# Decoupling the two spins with squares of Cholesky vectors: one C=O bond and one lone pair of glyoxylic acid with the three bonds at C2 in one plane

Glyoxylic acid (C₂H₂O₃, SMILES O=CC(=O)O, with its heavy atoms numbered from the left), with the three bonds at C2 in one plane. Bond lengths in Å: O1–C2 1.19. We keep 6 electrons in 5 localized RHF/6-31G orbitals, and freeze the other 32. Filled in the mean field: 1 = σ(O1–C2), 2 = π(O1–C2), 3 = p(O1). Empty: 4 = π*(O1–C2), 5 = σ*(O1–C2). The exchange integrals (pq|pq) listed below are rounded up, to keep the repulsion positive.

H = Σ h_pq E_pq + ½ Σ (pq|rs) (E_pq E_rs − δ_qr E_ps), where E_pq = a†_p↑ a_q↑ + a†_p↓ a_q↓. It is defined by these rounded integrals, in millihartree, with h_pq = h_qp and (pq|rs) = (qp|rs) = (rs|pq). Any others are zero.
h11 = −4681, h22 = −3408, h33 = −3688, h44 = −2895, h55 = −2831, h13 = 1, h15 = −514, h24 = −540, h35 = 17
(11|11) = 910, (11|22) = 623, (11|33) = 672, (11|44) = 593, (11|55) = 766, (22|22) = 558, (22|33) = 564, (22|44) = 536, (22|55) = 570, (33|33) = 757, (33|44) = 511, (33|55) = 599, (44|44) = 566, (44|55) = 575, (55|55) = 705
(12|12) = 73, (13|13) = 73, (14|14) = 29, (15|15) = 175, (23|23) = 25, (24|24) = 172, (25|25) = 33, (34|34) = 16, (35|35) = 32, (45|45) = 44
(11|13) = −1, (11|15) = 100, (11|24) = 74, (11|35) = −4, (22|13) = −1, (22|15) = 67, (22|24) = 82, (22|35) = −3, (33|13) = −1, (33|15) = 160, (33|24) = 169, (33|35) = −5, (44|13) = −1, (44|15) = 16, (44|24) = 10, (44|35) = −2, (55|13) = −2, (55|15) = 59, (55|24) = 39, (55|35) = −3
(12|14) = 11, (12|25) = 5, (12|34) = −1, (12|45) = 50, (13|15) = −1, (13|35) = 35, (14|25) = 29, (15|24) = 131, (15|35) = −3, (23|34) = 18, (24|35) = −2, (25|45) = −3, (34|45) = −1

Proved bounds are rounded outwards, and the gaps between them come from the printed numbers. Means, estimates and other approximate numbers below are rounded one at a time, so a list of them can miss its exact total in the last digit, and one that shows as zero may just be small. The bounds and gains that are used to compare choices come from unrounded coefficients, so a proof with rounded ones can differ from them. Choices that are combined are tuned again together, so their gains do not simply add.

The aim is to bound the lowest energy E of 6 electrons from below. Every level has a state with three electrons of each spin. One spin then has 10 states, against 100 for both together. So the plan is to pay for the repulsion between opposite spins with squares, and to solve what is left for each spin exactly.

## A trial state

H is small enough to diagonalize numerically, so we use the ground state and its energy to choose a short trial state, allowing up to seven configurations and 26 determinants in all. For an upper bound, mix these configurations, where |2↑2↓0⟩ means a†_1↑ a†_1↓ a†_2↑ a†_3↑ a†_3↓ a†_4↓ acting on the vacuum, and so on:
φ1 = |22200⟩
φ2 = |20220⟩
φ3 = |↑↑2↓↓⟩ − 2|↑↓2↑↓⟩ + |↑↓2↓↑⟩ + |↓↑2↑↓⟩ − 2|↓↑2↓↑⟩ + |↓↓2↑↑⟩
φ4 = |02202⟩
φ5 = |00222⟩
φ6 = |2↑2↓0⟩ − |2↓2↑0⟩
φ7 = |20202⟩
The determinant |22200⟩ has the energy −2·4681 − 2·3408 − 2·3688 + 910 + 558 + 757 + 4·623 + 4·672 + 4·564 − 2·73 − 2·73 − 2·25 = −14235. By the Slater–Condon rules, the lower triangle of ⟨φi|H + 14235|φj⟩ is
φ1: 0
φ2: 172, 808
φ3: 786, 486, 26160
φ4: 175, 0, 486, 3153
φ5: 0, 175, 786, 172, 3991
φ6: −2, −146, −306, 0, 0, 1100
φ7: 33, 44, −300, 73, 29, −6, 1795
Take ψ = 200 φ1 − 38 φ2 − 5 φ3 − 10 φ4 + 3 φ5 − 6 φ6 − 3 φ7. Then ⟨ψ|H + 14235|ψ⟩ = −2614256 and ⟨ψ|ψ⟩ = 41934, so E ≤ −14235 − 2614256/41934 ≤ −14297.3.

## The repulsion between the spins

For one spin, let δn1 be the occupation of orbital 1 less its value in φ1, let T12 = a†_1 a_2 + a†_2 a_1, and so on, and let X_pq be δn_p for p = q and T_pq for p < q. Then
H = −5943 + H↑ + H↓ + C, with C = Σ (pq|rs) X_pq↑ X_rs↓.
Here H↑ has all the terms that act only on up electrons, along with the mean field of the down electrons in φ1, and likewise H↓. Eliminate δn5, since the δn add up to zero, and factorize C by Cholesky's method, each time taking the largest remaining diagonal element among the T that excite φ1. With the vectors rounded, and their weights lowered to keep the rest positive,
C = 173 L1↑ L1↓ + 74 L2↑ L2↓ + 32 L3↑ L3↓ + 31 L4↑ L4↓ + 15 L5↑ L5↓ + 4 L6↑ L6↓ + C′
L1 = T15 + 0.23 δn1 + 0.05 δn2 + 0.58 δn3 − 0.25 δn4 − 0.01 T13 + 0.75 T24 − 0.02 T35
L2 = T24 + 0.07 δn1 + 0.49 δn2 + 0.73 δn3 + 0.05 δn4 + 0.02 T13 + 0.02 T15 + 0.01 T35
L3 = T25 + 0.15 T12 + 0.88 T14 − 0.09 T45
L4 = T35 − 0.01 δn1 − 0.01 δn2 − 0.02 δn3 + 1.09 T13 + 0.01 T15
L5 = T34 − 0.06 T12 + 1.13 T23 − 0.06 T45
L6 = T14 + 1.61 T12 + 0.2 T25 + 0.6 T45
Exact elimination shows that the matrix of C′ is positive too, so C′ is a sum of more such terms.

## The plain squares

The square (L↑ + L↓)² shows that L↑ L↓ ≥ −½ L↑² − ½ L↓². Using this for every term cancels the repulsion within each spin too, and leaves each spin the one-electron operator
F = −4374.5 − 901 δn1 − 348.5 δn2 − 153.5 δn3 − 28.5 δn4 + 544.5 δn5 − 2.5 T13 + 40.5 T15 + 51 T24 − 2 T35
Its lowest eigenvalue, rounded down and checked in exact arithmetic, gives Onsager's bound, E ≥ −5943 − 2·4383.6 = −14710.2, which is about 412.9 below the upper bound. In φ1, each T_ia from a filled to an empty orbital has ⟨T_ia²⟩ = 1, so these squares have the mean Σ (ia|ia) = 29 + 175 + 172 + 33 + 16 + 32 = 457.

## Squares that nearly vanish

Let A be the anti-Hermitian partner of L, with a†_i a_a − a†_a a_i in place of each such T_ia, and no other terms. Then L + A annihilates φ1. For any w > 0 and any y,
w |L↑ + y A↑ + L↓/4w|² = ½ L↑ L↓ + w |L↑ + y A↑|² + L↓²/16w,
where |B|² = B†B, and the same square with the spins exchanged pays for the other half. The plain square has w = ¼ and y = 0. With y near 1, a larger w lowers φ1 less, but lowers the state that L excites more. Suppose that L has the weight K, and that the state excited by its first T lies Δ above φ1 in F. If nothing else mattered, the best values would be w = √(Δ² + K²)/4K and y = Δ/√(Δ² + K²), and would raise the bound by K + Δ − √(Δ² + K²).

That estimate takes each vector alone, and ignores all other states and terms. The last column is what each really adds to those above it, with every w and y tuned (computed, not proved).

| vector | K | Δ | estimated w | estimated gain | computed gain |
| --- | --- | --- | --- | --- | --- |
| L1 | 173 | 1445.5 | 2.1 | 162.7 | 188.9 |
| L2 | 74 | 320 | 1.1 | 65.6 | 36.0 |
| L3 | 32 | 893 | 7.0 | 31.4 | 53.4 |
| L4 | 31 | 698 | 5.6 | 30.3 | 30.8 |
| L5 | 15 | 125 | 2.1 | 14.1 | 15.3 |
| L6 | 4 | 872.5 | 54.5 | 4.0 | 6.7 |

Treat L1, L2, L3, L4, L5 and L6, and keep the plain squares for the rest. Each spin is then left with the matrix F − Σ K (w |L + y A|² + L²/16w − ½ L²). Rounding can spoil the best w and y, so for a proof we tune them three times, with different safety margins, and keep the best rounded set.
Tuning gives (w, y) = (0.46, 0.88) for L1, (w, y) = (0.35, 0.83) for L2, (w, y) = (2.9, 1.1) for L3, (w, y) = (0.67, 1.04) for L4, (w, y) = (0.37, 1.12) for L5 and (w, y) = (1.11, 1.65) for L6. With one spin's occupations written in a row, the lowest diagonal elements of its matrix are then about
11100: −4212, 11010: −4218, 10110: −4179, 01110: −3833, 11001: −3700, 10101: −3872, 10011: −4065, 00111: −3758
Its lowest eigenvector has a weight of about 0.00 on the mean field, and its lowest eigenvalue is at least −4218.1. So E ≥ −5943 − 2·4218.1 = −14379.2.

The lower bound is at most 81.9 below the upper bound. Evaluating each nonnegative part in ψ shows where that slack lies.

| part | slack |
| --- | --- |
| the squares for L1 | 24.7 |
| the squares for L2 | 9.0 |
| the squares for L3 | 1.5 |
| the squares for L4 | 6.1 |
| the squares for L5 | 6.0 |
| the squares for L6 | 4.3 |
| the plain squares for the rest of C | 10.2 |
| each spin's matrix, above its lowest eigenvalue | 20.0 |
| rounding of the total and of the rows above | 0.1 |

## Recentring

Each spin can now move away from the mean field without paying for the repulsion between the two spins' displacements. To make it pay, measure each X from a new centre x. Then
C = Σ (pq|rs) [(X↑ − x)_pq (X↓ − x)_rs + x_pq (X↑ + X↓ − x)_rs].
Treat the first term as before, with the same A, and give each spin its own linear term and half of the constant. The best centres are the means of the X in the lowest state, or mixture of states, that results.

In the present eigenvector, the largest means are about −0.99 for δn3, 1.00 for δn4 and 0.14 for T13. A numerical search leads to the centres −0.1 for δn2, −0.04 for δn3, 0.14 for δn4, 0.02 for T15 and 0.02 for T24.
Tuning gives (w, y) = (0.53, 0.86) for L1, (w, y) = (0.39, 0.81) for L2, (w, y) = (2.8, 1.08) for L3, (w, y) = (0.96, 1.01) for L4, (w, y) = (0.44, 1.02) for L5 and (w, y) = (0.6, 1.21) for L6. With one spin's occupations written in a row, the lowest diagonal elements of its matrix are then about
11100: −4204, 11010: −4204, 10110: −4185, 01110: −3786, 11001: −3722, 10101: −3840, 10011: −4083, 00111: −3751
Its lowest eigenvector has a weight of about 0.25 on the mean field, and its lowest eigenvalue is at least −4205. So E ≥ −5943 − 2·4205 = −14353.

The lower bound is at most 55.7 below the upper bound. Evaluating each nonnegative part in ψ shows where that slack lies.

| part | slack |
| --- | --- |
| the squares for L1 | 19.0 |
| the squares for L2 | 6.8 |
| the squares for L3 | 1.1 |
| the squares for L4 | 4.5 |
| the squares for L5 | 5.2 |
| the squares for L6 | 1.4 |
| the plain squares for the rest of C | 10.8 |
| each spin's matrix, above its lowest eigenvalue | 6.9 |

## Result

So −14353.0 ≤ E ≤ −14297.3 is proved for this Hamiltonian. The window is 55.7 millihartree wide, against the 62.3 by which the upper bound lies below the mean-field determinant. Diagonalizing in floating point gives E ≈ −14298.5, which isn't part of the proof.

# The same method for one C=O bond and one lone pair of glyoxylic acid with the three bonds at C2 each 8° out of plane

Glyoxylic acid (C₂H₂O₃, SMILES O=CC(=O)O, with its heavy atoms numbered from the left), with the three bonds at C2 each 8° out of plane. Bond lengths in Å: O1–C2 1.19. We keep 6 electrons in 5 localized RHF/6-31G orbitals, and freeze the other 32. Filled in the mean field: 1 = σ(O1–C2), 2 = π(O1–C2), 3 = p(O1). Empty: 4 = π*(O1–C2), 5 = σ*(O1–C2). The exchange integrals (pq|pq) listed below are rounded up, to keep the repulsion positive.

H = Σ h_pq E_pq + ½ Σ (pq|rs) (E_pq E_rs − δ_qr E_ps), where E_pq = a†_p↑ a_q↑ + a†_p↓ a_q↓. It is defined by these rounded integrals, in millihartree, with h_pq = h_qp and (pq|rs) = (qp|rs) = (rs|pq). Any others are zero.
h11 = −4683, h22 = −3400, h33 = −3691, h44 = −2904, h55 = −2824, h12 = 16, h14 = −21, h15 = −512, h24 = −540, h25 = 20, h34 = −1, h35 = 17, h45 = −39
(11|11) = 911, (11|22) = 621, (11|33) = 674, (11|44) = 594, (11|55) = 765, (22|22) = 555, (22|33) = 562, (22|44) = 537, (22|55) = 568, (33|33) = 760, (33|44) = 513, (33|55) = 598, (44|44) = 568, (44|55) = 575, (55|55) = 703
(12|12) = 73, (13|13) = 73, (14|14) = 29, (15|15) = 175, (23|23) = 25, (24|24) = 173, (25|25) = 32, (34|34) = 17, (35|35) = 32, (45|45) = 44
(11|12) = −4, (11|13) = −1, (11|14) = 6, (11|15) = 100, (11|24) = 75, (11|25) = −7, (11|35) = −4, (11|45) = 7, (22|12) = −2, (22|14) = −1, (22|15) = 65, (22|24) = 79, (22|25) = −6, (22|35) = −3, (22|45) = 6, (33|12) = −6, (33|13) = −1, (33|14) = 4, (33|15) = 160, (33|24) = 170, (33|25) = −4, (33|35) = −5, (33|45) = 8, (44|12) = 3, (44|13) = −1, (44|14) = −1, (44|15) = 17, (44|24) = 11, (44|25) = −3, (44|35) = −2, (44|45) = 5, (55|12) = −2, (55|13) = −2, (55|14) = 5, (55|15) = 58, (55|24) = 38, (55|25) = −3, (55|35) = −3, (55|45) = 4
(12|14) = 12, (12|15) = −5, (12|24) = −8, (12|25) = 4, (12|45) = 49, (13|15) = −1, (13|23) = −1, (13|35) = 35, (14|15) = 3, (14|24) = 4, (14|25) = 29, (14|45) = 1, (15|24) = 131, (15|25) = −1, (15|35) = −2, (15|45) = 5, (23|34) = 18, (23|35) = −1, (24|25) = 1, (24|35) = −2, (24|45) = 3, (25|45) = −3, (34|35) = 1, (34|45) = −1

The aim is to bound the lowest energy E of 6 electrons from below. Every level has a state with three electrons of each spin. One spin then has 10 states, against 100 for both together.

## A trial state

H is small enough to diagonalize numerically, so we use the ground state and its energy to choose a short trial state, allowing up to seven configurations and 26 determinants in all. For an upper bound, mix these configurations, where |2↑2↓0⟩ means a†_1↑ a†_1↓ a†_2↑ a†_3↑ a†_3↓ a†_4↓ acting on the vacuum, and so on:
φ1 = |22200⟩
φ2 = |20220⟩
φ3 = |↑↑2↓↓⟩ − 2|↑↓2↑↓⟩ + |↑↓2↓↑⟩ + |↓↑2↑↓⟩ − 2|↓↑2↓↑⟩ + |↓↓2↑↑⟩
φ4 = |02202⟩
φ5 = |00222⟩
φ6 = |2↑2↓0⟩ − |2↓2↑0⟩
φ7 = |20202⟩
The determinant |22200⟩ has the energy −2·4683 − 2·3400 − 2·3691 + 911 + 555 + 760 + 4·621 + 4·674 + 4·562 − 2·73 − 2·73 − 2·25 = −14236. By the Slater–Condon rules, the lower triangle of ⟨φi|H + 14236|φj⟩ is
φ1: 0
φ2: 173, 805
φ3: 786, 492, 26178
φ4: 175, 0, 492, 3158
φ5: 0, 175, 786, 173, 3987
φ6: −2, −138, −294, 0, 0, 1102
φ7: 32, 44, −294, 73, 29, −6, 1802
Take ψ = 200 φ1 − 38 φ2 − 5 φ3 − 10 φ4 + 3 φ5 − 5 φ6 − 3 φ7. Then ⟨ψ|H + 14236|ψ⟩ = −2623629 and ⟨ψ|ψ⟩ = 41912, so E ≤ −14236 − 2623629/41912 ≤ −14298.5.

## The repulsion between the spins

For one spin, let δn1 be the occupation of orbital 1 less its value in φ1, let T12 = a†_1 a_2 + a†_2 a_1, and so on, and let X_pq be δn_p for p = q and T_pq for p < q. Then
H = −5940 + H↑ + H↓ + C, with C = Σ (pq|rs) X_pq↑ X_rs↓.
Eliminate δn5, since the δn add up to zero, and factorize C by Cholesky's method, each time taking the largest remaining diagonal element among the T that excite φ1. With the vectors rounded, and their weights lowered to keep the rest positive,
C = 171 L1↑ L1↓ + 76 L2↑ L2↓ + 31 L3↑ L3↓ + 31 L4↑ L4↓ + 16 L5↑ L5↓ + 3 L6↑ L6↓ + C′
L1 = T15 + 0.24 δn1 + 0.04 δn2 + 0.58 δn3 − 0.23 δn4 − 0.03 T12 − 0.01 T13 + 0.02 T14 + 0.75 T24 − 0.01 T25 − 0.01 T35 + 0.03 T45
L2 = T24 + 0.08 δn1 + 0.47 δn2 + 0.75 δn3 + 0.03 δn4 − 0.05 T12 + 0.02 T13 + 0.02 T14 + 0.04 T15 + 0.03 T25 − 0.01 T35 − 0.01 T45
L3 = T35 − 0.02 δn1 + 0.01 δn2 − 0.01 δn3 + 0.02 δn4 + 1.09 T13 − 0.01 T15 − 0.03 T23 + 0.03 T34
L4 = T25 − 0.12 δn1 − 0.13 δn2 − 0.05 δn3 − 0.01 δn4 + 0.13 T12 + 0.91 T14 + 0.02 T15 − 0.09 T45
L5 = T34 − 0.06 T13 + 1.06 T23 − 0.06 T45
L6 = T14 + 1.07 δn1 − 0.99 δn2 − 0.84 δn3 − 1.54 δn4 + 2.63 T12 − 0.32 T15 − 0.03 T24 + 0.24 T25 + 0.02 T35 + 1.07 T45
Exact elimination shows that the matrix of C′ is positive too, so C′ is a sum of more such terms.

## The plain squares

The square (L↑ + L↓)² shows that L↑ L↓ ≥ −½ L↑² − ½ L↓². Using this for every term cancels the repulsion within each spin too, and leaves each spin the one-electron operator
F = −4377 − 901.5 δn1 − 353 δn2 − 152.5 δn3 − 31.5 δn4 + 545 δn5 − 6 T12 − 2 T13 − 4 T14 + 39 T15 + 49.5 T24 − 8 T25 − T34 − 2 T35 − 4 T45
Its lowest eigenvalue, rounded down and checked in exact arithmetic, gives Onsager's bound, E ≥ −5940 − 2·4385.6 = −14711.2, which is about 412.7 below the upper bound. In φ1, each T_ia from a filled to an empty orbital has ⟨T_ia²⟩ = 1, so these squares have the mean Σ (ia|ia) = 29 + 175 + 173 + 32 + 17 + 32 = 458.

## Squares that nearly vanish

The last column is what each really adds to those above it, with every w and y tuned (computed, not proved).

| vector | K | Δ | estimated w | estimated gain | computed gain |
| --- | --- | --- | --- | --- | --- |
| L1 | 171 | 1446.5 | 2.1 | 160.9 | 187.0 |
| L2 | 76 | 321.5 | 1.1 | 67.1 | 37.3 |
| L3 | 31 | 697.5 | 5.6 | 30.3 | 30.2 |
| L4 | 31 | 898 | 7.2 | 30.5 | 52.2 |
| L5 | 16 | 121 | 1.9 | 14.9 | 13.9 |
| L6 | 3 | 870 | 72.5 | 3.0 | 6.1 |

Treat L1, L2, L3, L4, L5 and L6, and keep the plain squares for the rest.
Tuning gives (w, y) = (0.46, 0.88) for L1, (w, y) = (0.35, 0.83) for L2, (w, y) = (0.61, 1.04) for L3, (w, y) = (2.9, 1.1) for L4, (w, y) = (0.35, 1.01) for L5 and (w, y) = (0.6, 1.81) for L6. With one spin's occupations written in a row, the lowest diagonal elements of its matrix are then about
11100: −4215, 11010: −4220, 10110: −4178, 01110: −3833, 11001: −3693, 10101: −3854, 10011: −4041, 00111: −3743
Its lowest eigenvector has a weight of about 0.65 on the mean field, and its lowest eigenvalue is at least −4222.3. So E ≥ −5940 − 2·4222.3 = −14384.6.

The lower bound is at most 86.1 below the upper bound.

| part | slack |
| --- | --- |
| the squares for L1 | 24.2 |
| the squares for L2 | 8.9 |
| the squares for L3 | 6.7 |
| the squares for L4 | 1.6 |
| the squares for L5 | 6.5 |
| the squares for L6 | 3.9 |
| the plain squares for the rest of C | 11.2 |
| each spin's matrix, above its lowest eigenvalue | 23.0 |
| rounding of the total and of the rows above | 0.1 |

## Recentring

Each spin can now move away from the mean field without paying for the repulsion between the two spins' displacements. To make it pay, measure each X from a new centre x.

In the present eigenvector, the largest means are about 0.35 for δn4, −0.60 for T24 and 0.74 for T34. A numerical search leads to the centres −0.1 for δn2, −0.05 for δn3, 0.15 for δn4, 0.02 for T15, −0.05 for T23, 0.02 for T24 and 0.08 for T34.
Tuning gives (w, y) = (0.55, 0.85) for L1, (w, y) = (0.39, 0.78) for L2, (w, y) = (1.03, 0.99) for L3, (w, y) = (2.9, 1.06) for L4, (w, y) = (0.44, 0.88) for L5 and (w, y) = (0.37, 0.97) for L6. With one spin's occupations written in a row, the lowest diagonal elements of its matrix are then about
11100: −4207, 11010: −4206, 10110: −4185, 01110: −3799, 11001: −3730, 10101: −3831, 10011: −4082, 00111: −3765
Its lowest eigenvector has a weight of about 0.77 on the mean field, and its lowest eigenvalue is at least −4207.5. So E ≥ −5940 − 2·4207.5 = −14355.

The lower bound is at most 56.5 below the upper bound.

| part | slack |
| --- | --- |
| the squares for L1 | 17.9 |
| the squares for L2 | 7.3 |
| the squares for L3 | 4.2 |
| the squares for L4 | 0.9 |
| the squares for L5 | 5.7 |
| the squares for L6 | 2.0 |
| the plain squares for the rest of C | 12.2 |
| each spin's matrix, above its lowest eigenvalue | 6.2 |
| rounding of the total and of the rows above | 0.1 |

## Result

So −14355.0 ≤ E ≤ −14298.5 is proved for this Hamiltonian. The window is 56.5 millihartree wide, against the 62.5 by which the upper bound lies below the mean-field determinant. Diagonalizing in floating point gives E ≈ −14299.9, which isn't part of the proof.

# The same method for one C=O bond and one lone pair of glyoxylic acid with the three bonds at C2 each 16° out of plane

Glyoxylic acid (C₂H₂O₃, SMILES O=CC(=O)O, with its heavy atoms numbered from the left), with the three bonds at C2 each 16° out of plane. Bond lengths in Å: O1–C2 1.19. We keep 6 electrons in 5 localized RHF/6-31G orbitals, and freeze the other 32. Filled in the mean field: 1 = σ(O1–C2), 2 = π(O1–C2), 3 = p(O1). Empty: 4 = π*(O1–C2), 5 = σ*(O1–C2). The exchange integrals (pq|pq) listed below are rounded up, to keep the repulsion positive.

H = Σ h_pq E_pq + ½ Σ (pq|rs) (E_pq E_rs − δ_qr E_ps), where E_pq = a†_p↑ a_q↑ + a†_p↓ a_q↓. It is defined by these rounded integrals, in millihartree, with h_pq = h_qp and (pq|rs) = (qp|rs) = (rs|pq). Any others are zero.
h11 = −4687, h22 = −3376, h33 = −3698, h44 = −2929, h55 = −2804, h12 = 28, h13 = −3, h14 = −39, h15 = −506, h23 = −1, h24 = −541, h25 = 39, h34 = −3, h35 = 17, h45 = −71
(11|11) = 914, (11|22) = 617, (11|33) = 677, (11|44) = 596, (11|55) = 762, (22|22) = 548, (22|33) = 556, (22|44) = 540, (22|55) = 562, (33|33) = 767, (33|44) = 520, (33|55) = 595, (44|44) = 572, (44|55) = 575, (55|55) = 698
(12|12) = 72, (13|13) = 74, (14|14) = 30, (15|15) = 174, (23|23) = 24, (24|24) = 177, (25|25) = 32, (34|34) = 18, (35|35) = 32, (45|45) = 43
(11|12) = −8, (11|13) = −1, (11|14) = 11, (11|15) = 102, (11|24) = 78, (11|25) = −12, (11|34) = 1, (11|35) = −4, (11|45) = 12, (22|12) = −2, (22|14) = −2, (22|15) = 60, (22|23) = 1, (22|24) = 71, (22|25) = −10, (22|35) = −3, (22|45) = 11, (33|12) = −10, (33|13) = −1, (33|14) = 8, (33|15) = 162, (33|24) = 172, (33|25) = −8, (33|34) = 1, (33|35) = −5, (33|45) = 15, (44|12) = 6, (44|14) = −1, (44|15) = 22, (44|23) = 1, (44|24) = 14, (44|25) = −6, (44|35) = −2, (44|45) = 10, (55|12) = −4, (55|13) = −2, (55|14) = 9, (55|15) = 54, (55|23) = 1, (55|24) = 36, (55|25) = −6, (55|34) = 1, (55|35) = −3, (55|45) = 7
(12|14) = 13, (12|15) = −10, (12|24) = −16, (12|25) = 4, (12|45) = 48, (13|15) = −1, (13|23) = −2, (13|34) = 1, (13|35) = 36, (14|15) = 6, (14|24) = 7, (14|25) = 28, (14|45) = 3, (15|24) = 131, (15|25) = −3, (15|35) = −2, (15|45) = 10, (23|34) = 18, (23|35) = −2, (24|25) = 1, (24|34) = 1, (24|35) = −2, (24|45) = 5, (25|45) = −3, (34|35) = 2

The aim is to bound the lowest energy E of 6 electrons from below. Every level has a state with three electrons of each spin. One spin then has 10 states, against 100 for both together.

## A trial state

H is small enough to diagonalize numerically, so we use the ground state and its energy to choose a short trial state, allowing up to seven configurations and 26 determinants in all. For an upper bound, mix these configurations, where |2↑2↓0⟩ means a†_1↑ a†_1↓ a†_2↑ a†_3↑ a†_3↓ a†_4↓ acting on the vacuum, and so on:
φ1 = |22200⟩
φ2 = |20220⟩
φ3 = |↑↑2↓↓⟩ − 2|↑↓2↑↓⟩ + |↑↓2↓↑⟩ + |↓↑2↑↓⟩ − 2|↓↑2↓↑⟩ + |↓↓2↑↑⟩
φ4 = |02202⟩
φ5 = |00222⟩
φ6 = |2↑2↓0⟩ − |2↓2↑0⟩
φ7 = |22002⟩
The determinant |22200⟩ has the energy −2·4687 − 2·3376 − 2·3698 + 914 + 548 + 767 + 4·617 + 4·677 + 4·556 − 2·72 − 2·74 − 2·24 = −14233. By the Slater–Condon rules, the lower triangle of ⟨φi|H + 14233|φj⟩ is
φ1: 0
φ2: 177, 786
φ3: 786, 498, 26148
φ4: 174, 0, 498, 3166
φ5: 0, 174, 786, 177, 3982
φ6: −2, −116, −228, 0, 0, 1100
φ7: 32, 0, 0, 74, 0, 0, 1867
Take ψ = 200 φ1 − 40 φ2 − 5 φ3 − 10 φ4 + 3 φ5 − 4 φ6 − 3 φ7. Then ⟨ψ|H + 14233|ψ⟩ = −2705819 and ⟨ψ|ψ⟩ = 42050, so E ≤ −14233 − 2705819/42050 ≤ −14297.3.

## The repulsion between the spins

For one spin, let δn1 be the occupation of orbital 1 less its value in φ1, let T12 = a†_1 a_2 + a†_2 a_1, and so on, and let X_pq be δn_p for p = q and T_pq for p < q. Then
H = −5929 + H↑ + H↓ + C, with C = Σ (pq|rs) X_pq↑ X_rs↓.
Eliminate δn5, since the δn add up to zero, and factorize C by Cholesky's method, each time taking the largest remaining diagonal element among the T that excite φ1. With the vectors rounded, and their weights lowered to keep the rest positive,
C = 175 L1↑ L1↓ + 77 L2↑ L2↓ + 31 L3↑ L3↓ + 31 L4↑ L4↓ + 17 L5↑ L5↓ + 5 L6↑ L6↓ + C′
L1 = T24 + 0.24 δn1 + 0.2 δn2 + 0.77 δn3 − 0.12 δn4 − 0.09 T12 + 0.04 T14 + 0.74 T15 + 0.01 T25 + 0.01 T34 − 0.01 T35 + 0.03 T45
L2 = T15 + 0.22 δn1 − 0.25 δn2 + 0.11 δn3 − 0.21 δn4 + 0.02 T12 − 0.01 T13 + 0.01 T14 + 0.02 T24 − 0.05 T25 − 0.02 T34 − 0.01 T35 + 0.08 T45
L3 = T35 − 0.01 δn1 − 0.02 δn3 + 0.02 δn4 + 1.13 T13 − 0.06 T23 − 0.01 T24 + 0.06 T34
L4 = T25 − 0.18 δn1 − 0.17 δn2 − 0.09 δn3 − 0.02 δn4 + 0.13 T12 + 0.88 T14 − 0.01 T15 − 0.02 T24 − 0.09 T45
L5 = T34 − 0.1 δn2 − 0.06 δn3 − 0.06 δn4 + 0.01 T12 − 0.06 T13 + 0.01 T15 + 1.02 T23 − 0.04 T24 − 0.01 T25 + 0.01 T35
L6 = T14 + 0.89 δn1 − 1.33 δn2 − 0.7 δn3 − 1.48 δn4 + 1.76 T12 + 0.06 T15 + 0.09 T24 + 0.12 T25 − 0.01 T34 + 0.01 T35 + 0.91 T45
Exact elimination shows that the matrix of C′ is positive too, so C′ is a sum of more such terms.

## The plain squares

The square (L↑ + L↓)² shows that L↑ L↓ ≥ −½ L↑² − ½ L↓². Using this for every term cancels the repulsion within each spin too, and leaves each spin the one-electron operator
F = −4383.5 − 903 δn1 − 360.5 δn2 − 155.5 δn3 − 37 δn4 + 544.5 δn5 − 8 T12 − 5 T13 − 7.5 T14 + 42.5 T15 + 44.5 T24 − 9.5 T25 + 0.5 T34 − 2.5 T35 − 8 T45
Its lowest eigenvalue, rounded down and checked in exact arithmetic, gives Onsager's bound, E ≥ −5929 − 2·4391 = −14711, which is about 413.7 below the upper bound. In φ1, each T_ia from a filled to an empty orbital has ⟨T_ia²⟩ = 1, so these squares have the mean Σ (ia|ia) = 30 + 174 + 177 + 32 + 18 + 32 = 463.

## Squares that nearly vanish

The last column is what each really adds to those above it, with every w and y tuned (computed, not proved).

| vector | K | Δ | estimated w | estimated gain | computed gain |
| --- | --- | --- | --- | --- | --- |
| L1 | 175 | 323.5 | 0.5 | 130.7 | 171.6 |
| L2 | 77 | 1447.5 | 4.7 | 75.0 | 66.8 |
| L3 | 31 | 700 | 5.7 | 30.3 | 30.0 |
| L4 | 31 | 905 | 7.3 | 30.5 | 52.1 |
| L5 | 17 | 118.5 | 1.8 | 15.8 | 10.5 |
| L6 | 5 | 866 | 43.3 | 5.0 | 5.7 |

Treat L1, L2, L3, L4, L5 and L6, and keep the plain squares for the rest.
Tuning gives (w, y) = (0.4, 0.85) for L1, (w, y) = (1.09, 1) for L2, (w, y) = (0.53, 1.04) for L3, (w, y) = (2.3, 1.1) for L4, (w, y) = (0.31, 0.8) for L5 and (w, y) = (0.54, 1.5) for L6. With one spin's occupations written in a row, the lowest diagonal elements of its matrix are then about
11100: −4216, 11010: −4218, 10110: −4169, 01110: −3766, 11001: −3684, 10101: −3774, 10011: −3934, 00111: −3758
Its lowest eigenvector has a weight of about 0.65 on the mean field, and its lowest eigenvalue is at least −4222.6. So E ≥ −5929 − 2·4222.6 = −14374.2.

The lower bound is at most 76.9 below the upper bound.

| part | slack |
| --- | --- |
| the squares for L1 | 19.0 |
| the squares for L2 | 5.4 |
| the squares for L3 | 6.9 |
| the squares for L4 | 2.1 |
| the squares for L5 | 8.0 |
| the squares for L6 | 3.0 |
| the plain squares for the rest of C | 10.3 |
| each spin's matrix, above its lowest eigenvalue | 22.2 |

## Recentring

Each spin can now move away from the mean field without paying for the repulsion between the two spins' displacements. To make it pay, measure each X from a new centre x.

In the present eigenvector, the largest means are about 0.35 for δn4, −0.49 for T24 and −0.82 for T34. A numerical search leads to the centres −0.08 for δn2, −0.07 for δn3, 0.15 for δn4, 0.02 for T15, 0.01 for T23, 0.03 for T24 and −0.02 for T34.
Tuning gives (w, y) = (0.47, 0.82) for L1, (w, y) = (1.38, 0.99) for L2, (w, y) = (0.82, 0.99) for L3, (w, y) = (2.4, 1.07) for L4, (w, y) = (0.39, 0.85) for L5 and (w, y) = (0.47, 1.03) for L6. With one spin's occupations written in a row, the lowest diagonal elements of its matrix are then about
11100: −4208, 11010: −4202, 10110: −4185, 01110: −3754, 11001: −3700, 10101: −3778, 10011: −3984, 00111: −3881
Its lowest eigenvector has a weight of about 1.00 on the mean field, and its lowest eigenvalue is at least −4208.8. So E ≥ −5929 − 2·4208.8 = −14346.6.

The lower bound is at most 49.3 below the upper bound.

| part | slack |
| --- | --- |
| the squares for L1 | 12.4 |
| the squares for L2 | 4.6 |
| the squares for L3 | 4.4 |
| the squares for L4 | 1.6 |
| the squares for L5 | 6.6 |
| the squares for L6 | 2.0 |
| the plain squares for the rest of C | 11.9 |
| each spin's matrix, above its lowest eigenvalue | 5.9 |
| rounding of the total and of the rows above | −0.1 |

## Result

So −14346.6 ≤ E ≤ −14297.3 is proved for this Hamiltonian. The window is 49.3 millihartree wide, against the 64.3 by which the upper bound lies below the mean-field determinant. Diagonalizing in floating point gives E ≈ −14298.7, which isn't part of the proof.